Free energy of a mixed-spin Heisenberg cluster of seven sites

Quantum spins a, b, d, e, f, g of size 1/2 and c of size 3/2 have H = ΣJ S·S′ = a·c + b·c + c·d + c·e + c·g + 2 (a·f + b·f + d·g + e·f + f·g). With ħ and Boltzmann's constant 1, bound F = −T ln Z at T = 2.

Bounds are rounded outwards (lower ones down, upper ones up), and the gaps between them come from the printed numbers.

There are 2⁶ × 4 = 256 states. With X = S(S + 1) = 3/4 and 15/4, the means mₙ of Hⁿ over them are m₁ = 0, m₂ = ΣJ²XX′/3 = (5×(3/4)×(15/4) + 5×4×(3/4)²)/3 = 135/16 and, with one triangle, cdg, m₃ = (2/3)ΣΠ(JX) − ΣJ³XX′/6 = (2/3)(135/32) − (585/16)/6 = −105/32. Exact integer traces give the next ones as 53157/256, −62085/256, 30668427/4096, −130175115/8192.

Adding angular momenta, c·(a + b + d + e + g) ≥ −21/4, 2 f·(a + b + e + g) ≥ −3 and 2 d·g ≥ −3/2, so H ≥ −39/4. Parallel spins give the ceiling 25/4.

Z/256 is the mean over the spectrum of φ(x) = exp(−(1/2)x), whose derivatives alternate in sign. A Gauss, Radau or Lobatto rule replaces the spectrum by a few weighted nodes with the same first K moments. It fixes none, one or both of those two ends as nodes, and the others are the roots of an orthogonal polynomial. By Hermite's remainder it overestimates Z if it has a node at −39/4, and otherwise underestimates it.
K = 2: Radau gives (15/184) φ(−39/4) + (169/184) φ(45/52) ≈ 10.677 + 0.596, so F ≥ −15.936.
   Radau gives (125/152) φ(−27/20) + (27/152) φ(25/4) ≈ 1.615 + 0.008, so F ≤ −12.058.
K = 3: Lobatto gives (85/2368) φ(−39/4) + (280/333) φ(−1/2) + (71/576) φ(25/4) ≈ 4.701 + 1.080 + 0.005, so F ≥ −14.602.
   Gauss, from the roots of 144x² + 56x − 1215, gives 0.4666 φ(−3.106) + 0.5334 φ(2.717) ≈ 2.205 + 0.137, so F ≤ −12.792.
K = 4: Radau, from the roots of 19880x² − 29758x − 135295, gives 0.015867 φ(−39/4) + 0.59926 φ(−1.9656) + 0.3849 φ(3.462) ≈ 2.078 + 1.601 + 0.068, so F ≥ −13.733.
   Radau, from the roots of 4760x² + 16270x − 20697, gives 0.25423 φ(−4.405) + 0.67285 φ(0.9871) + 0.072924 φ(25/4) ≈ 2.300 + 0.411 + 0.003, so F ≤ −13.087.
K = 5: Lobatto, from the roots of 113820x² + 196070x − 591389, gives 0.007704 φ(−39/4) + 0.3629 φ(−3.298) + 0.5694 φ(1.575) + 0.06002 φ(25/4) ≈ 1.009 + 1.888 + 0.259 + 0.003, so F ≥ −13.391.
   Gauss, from the roots of x³ + 0.99191x² − 24.224x − 5.0880, gives 0.14708 φ(−5.3455) + 0.65082 φ(−0.20863) + 0.20210 φ(4.5622) ≈ 2.1297 + 0.7224 + 0.0206, so F ≤ −13.200.
K = 6: Radau, from the roots of x³ − 1.28365x² − 20.8177x + 10.3985, gives 0.004445 φ(−39/4) + 0.2346 φ(−4.225) + 0.6149 φ(0.4903) + 0.1461 φ(5.019) ≈ 0.582 + 1.940 + 0.481 + 0.012, so F ≥ −13.298.
   Radau, from the roots of x³ + 5.313x² − 9.454x − 23.88, gives 0.07866 φ(−6.216) + 0.4876 φ(−1.560) + 0.3858 φ(2.463) + 0.04793 φ(25/4) ≈ 1.760 + 1.064 + 0.113 + 0.002, so F ≤ −13.246.

Twenty traces took 0.02 s. Gaps are relative to −T ln 256 − F, which is 2.17 at the last row's midpoint, and K = 11 is skipped.
K | F ≥ | F ≤ | gap
6 | −13.298 | −13.246 | 2.4%
7 | −13.265 | −13.254 | 0.51%
8 | −13.2599 | −13.2576 | 0.11%
9 | −13.25826 | −13.25797 | 0.013%
10 | −13.258116 | −13.258064 | 0.0024%
12 | −13.25807509 | −13.25807426 | 3.8×10⁻⁵%
For the lower bound at K = 6, the bond-by-bond floor −55/4 gives −13.375, and the floor −7.76 from a certified diagonalization gives −13.272.

The susceptibility has χT = tr M²e^(−H/T)/Z, with M = ΣSᶻ. The same rules bound that trace, on the spectrum weighted by M², and it is divided by the opposite bound on Z. The mean of M² over all states is ΣX/3 = 11/4, that of M²H is (2/9)ΣJXX′ = 35/8, and higher powers of H give 1857/64, 6421/64, 750015/1024, 6461265/2048. With K = 12:
T | F ≥ | F ≤ | χT ≥ | χT ≤
8 | −44.897 | −44.896 | 2.248 | 2.249
4 | −23.264 | −23.263 | 1.832 | 1.833
2 | −13.259 | −13.258 | 1.221 | 1.222
1 | −9.449 | −9.447 | 0.621 | 0.623
1/2 | −8.40 | −8.31 | 0.27 | 0.46